Envelope bounds from Coulomb and oscillator tangents

(a) A particle in two dimensions has H = −∇² + V with V = ln(r + 4) − 4/√(r² + 16) (ħ²/2m = 1). E(n, ℓ) is the level with n radial nodes and angular momentum ℓ. Enclose E(1, 2), E(1, 5) and E(2, 1).
(b) As in (a), with V = 4 ln(r + 4) − 4/√(r² + 16).
(c) As in (a), with V = 8 ln(r + 4) − 4/√(r² + 16).

Bounds are rounded outwards (lower ones down, upper ones up). Percentage gaps come from the rounded numbers as printed.

(a) Here V′ = 1/(r + 4) + 4r/(r² + 16)^(3/2), and
  (r²V′)′ = r(r + 8)/(r + 4)² + 192r²/(r² + 16)^(5/2) ≥ 0
  (V′/r)′ = −2(r + 2)/(r²(r + 4)²) − 12r/(r² + 16)^(5/2) ≤ 0
So V is convex in −1/r and concave in r². It lies above each tangent A − Z/r, with levels A − Z²/(2n + 2ℓ + 1)², and below each tangent B + ω²r², with levels B + ω(4n + 2ℓ + 2).

E(1, 2). The best Coulomb contact solves r³V′ = 49/2, near r = 5.10. At r = 5, Z = r²V′ = 25/9 + 500√41/1681 and A = V + rV′ = 5/9 − 64√41/1681 + ln 9, so E ≥ 5/9 − 64√41/1681 + ln 9 − (25/63 + 500√41/11767)² > 2.06. For the oscillator r³V′ = 50 near 7.03. At r = 7, ω² = V′/(2r) = 1/154 + 2√65/4225 and B = V − rV′/2 = −7/22 − 358√65/4225 + ln 11, so E ≤ −7/22 − 358√65/4225 + ln 11 + 10√(1/154 + 2√65/4225) < 2.42.

E(1, 5). The best Coulomb contact solves r³V′ = 169/2, near r = 9.05. At r = 9, Z = r²V′ = 81/13 + 2916√97/9409 and A = V + rV′ = 9/13 − 64√97/9409 + ln 13, so E ≥ 9/13 − 64√97/9409 + ln 13 − (81/169 + 2916√97/122317)² > 2.68. For the oscillator r³V′ = 128 near 11.1. At r = 11, ω² = V′/(2r) = 1/330 + 2√137/18769 and B = V − rV′/2 = −11/30 − 790√137/18769 + ln 15, so E ≤ −11/30 − 790√137/18769 + ln 15 + 16√(1/330 + 2√137/18769) < 2.90.

E(2, 1). The best Coulomb contact solves r³V′ = 49/2, near r = 5.10. At r = 5, Z = r²V′ = 25/9 + 500√41/1681 and A = V + rV′ = 5/9 − 64√41/1681 + ln 9, so E ≥ 5/9 − 64√41/1681 + ln 9 − (25/63 + 500√41/11767)² > 2.06. For the oscillator r³V′ = 72 near 8.37. At r = 8, ω² = V′/(2r) = 1/192 + √5/800 and B = V − rV′/2 = −1/3 − 7√5/25 + ln 12, so E ≤ −1/3 − 7√5/25 + ln 12 + 12√(1/192 + √5/800) < 2.60.

The bounds, and their gap as a share of the state's kinetic energy, are
level | lower | upper | numerical (uncertified) | kinetic energy (uncertified) | gap
E(1, 2) | 2.06 | 2.42 | 2.271 | 0.467 | 77%
E(1, 5) | 2.68 | 2.90 | 2.783 | 0.507 | 43%
E(2, 1) | 2.06 | 2.60 | 2.408 | 0.469 | 115%

(b) Here V′ = 4/(r + 4) + 4r/(r² + 16)^(3/2), and
  (r²V′)′ = 4r(r + 8)/(r + 4)² + 192r²/(r² + 16)^(5/2) ≥ 0
  (V′/r)′ = −8(r + 2)/(r²(r + 4)²) − 12r/(r² + 16)^(5/2) ≤ 0
So V is convex in −1/r and concave in r².

E(1, 2). The best Coulomb contact solves r³V′ = 49/2, near r = 3.38. At r = 7/2, Z = r²V′ = 98/15 + 1372√113/12769 and A = V + rV′ = 28/15 − 512√113/12769 + 4 ln(15/2), so E ≥ 28/15 − 512√113/12769 + 4 ln(15/2) − (14/15 + 196√113/12769)² > 8.29. For the oscillator r³V′ = 50 near 4.49. At r = 5, ω² = V′/(2r) = 2/45 + 2√41/1681 and B = V − rV′/2 = −10/9 − 214√41/1681 + 4 ln 9, so E ≤ −10/9 − 214√41/1681 + 4 ln 9 + 10√(2/45 + 2√41/1681) < 9.15.

E(1, 5). The best Coulomb contact solves r³V′ = 169/2, near r = 5.58. At r = 11/2, Z = r²V′ = 242/19 + 5324√185/34225 and A = V + rV′ = 44/19 − 512√185/34225 + 4 ln(19/2), so E ≥ 44/19 − 512√185/34225 + 4 ln(19/2) − (242/247 + 5324√185/444925)² > 9.81. For the oscillator r³V′ = 128 near 6.67. At r = 7, ω² = V′/(2r) = 2/77 + 2√65/4225 and B = V − rV′/2 = −14/11 − 358√65/4225 + 4 ln 11, so E ≤ −14/11 − 358√65/4225 + 4 ln 11 + 16√(2/77 + 2√65/4225) < 10.40.

E(2, 1). The best Coulomb contact solves r³V′ = 49/2, near r = 3.38. At r = 3, Z = r²V′ = 5256/875 and A = V + rV′ = 1052/875 + 4 ln 7, so E ≥ 1052/875 + 4 ln 7 − (5256/6125)² > 8.24. For the oscillator r³V′ = 72 near 5.22. At r = 5, ω² = V′/(2r) = 2/45 + 2√41/1681 and B = V − rV′/2 = −10/9 − 214√41/1681 + 4 ln 9, so E ≤ −10/9 − 214√41/1681 + 4 ln 9 + 12√(2/45 + 2√41/1681) < 9.61.

The bounds, and their gap as a share of the state's kinetic energy, are
level | lower | upper | numerical (uncertified) | kinetic energy (uncertified) | gap
E(1, 2) | 8.29 | 9.15 | 8.849 | 1.15 | 75%
E(1, 5) | 9.81 | 10.40 | 10.148 | 1.38 | 43%
E(2, 1) | 8.24 | 9.61 | 9.207 | 1.20 | 114%

(c) Here V′ = 8/(r + 4) + 4r/(r² + 16)^(3/2), and
  (r²V′)′ = 8r(r + 8)/(r + 4)² + 192r²/(r² + 16)^(5/2) ≥ 0
  (V′/r)′ = −16(r + 2)/(r²(r + 4)²) − 12r/(r² + 16)^(5/2) ≤ 0
So V is convex in −1/r and concave in r².

E(1, 2). The best Coulomb contact solves r³V′ = 49/2, near r = 2.66. At r = 5/2, Z = r²V′ = 100/13 + 500√89/7921 and A = V + rV′ = 40/13 − 512√89/7921 + 8 ln(13/2), so E ≥ 40/13 − 512√89/7921 + 8 ln(13/2) − (100/91 + 500√89/55447)² > 16.03. For the oscillator r³V′ = 50 near 3.51. At r = 7/2, ω² = V′/(2r) = 16/105 + 16√113/12769 and B = V − rV′/2 = −28/15 − 1100√113/12769 + 8 ln(15/2), so E ≤ −28/15 − 1100√113/12769 + 8 ln(15/2) + 10√(16/105 + 16√113/12769) < 17.41.

E(1, 5). The best Coulomb contact solves r³V′ = 169/2, near r = 4.32. At r = 9/2, Z = r²V′ = 324/17 + 2916√145/21025 and A = V + rV′ = 72/17 − 512√145/21025 + 8 ln(17/2), so E ≥ 72/17 − 512√145/21025 + 8 ln(17/2) − (324/221 + 2916√145/273325)² > 18.52. For the oscillator r³V′ = 128 near 5.12. At r = 5, ω² = V′/(2r) = 4/45 + 2√41/1681 and B = V − rV′/2 = −20/9 − 214√41/1681 + 8 ln 9, so E ≤ −20/9 − 214√41/1681 + 8 ln 9 + 16√(4/45 + 2√41/1681) < 19.52.

E(2, 1). The best Coulomb contact solves r³V′ = 49/2, near r = 2.66. At r = 5/2, Z = r²V′ = 100/13 + 500√89/7921 and A = V + rV′ = 40/13 − 512√89/7921 + 8 ln(13/2), so E ≥ 40/13 − 512√89/7921 + 8 ln(13/2) − (100/91 + 500√89/55447)² > 16.03. For the oscillator r³V′ = 72 near 4.05. At r = 4, ω² = V′/(2r) = 1/8 + √2/128 and B = V − rV′/2 = −2 − 5√2/8 + 8 ln 8, so E ≤ −2 − 5√2/8 + 8 ln 8 + 12√(1/8 + √2/128) < 18.18.

The bounds, and their gap as a share of the state's kinetic energy, are
level | lower | upper | numerical (uncertified) | kinetic energy (uncertified) | gap
E(1, 2) | 16.03 | 17.41 | 16.975 | 1.89 | 73%
E(1, 5) | 18.52 | 19.52 | 19.127 | 2.33 | 43%
E(2, 1) | 16.03 | 18.18 | 17.572 | 2.00 | 108%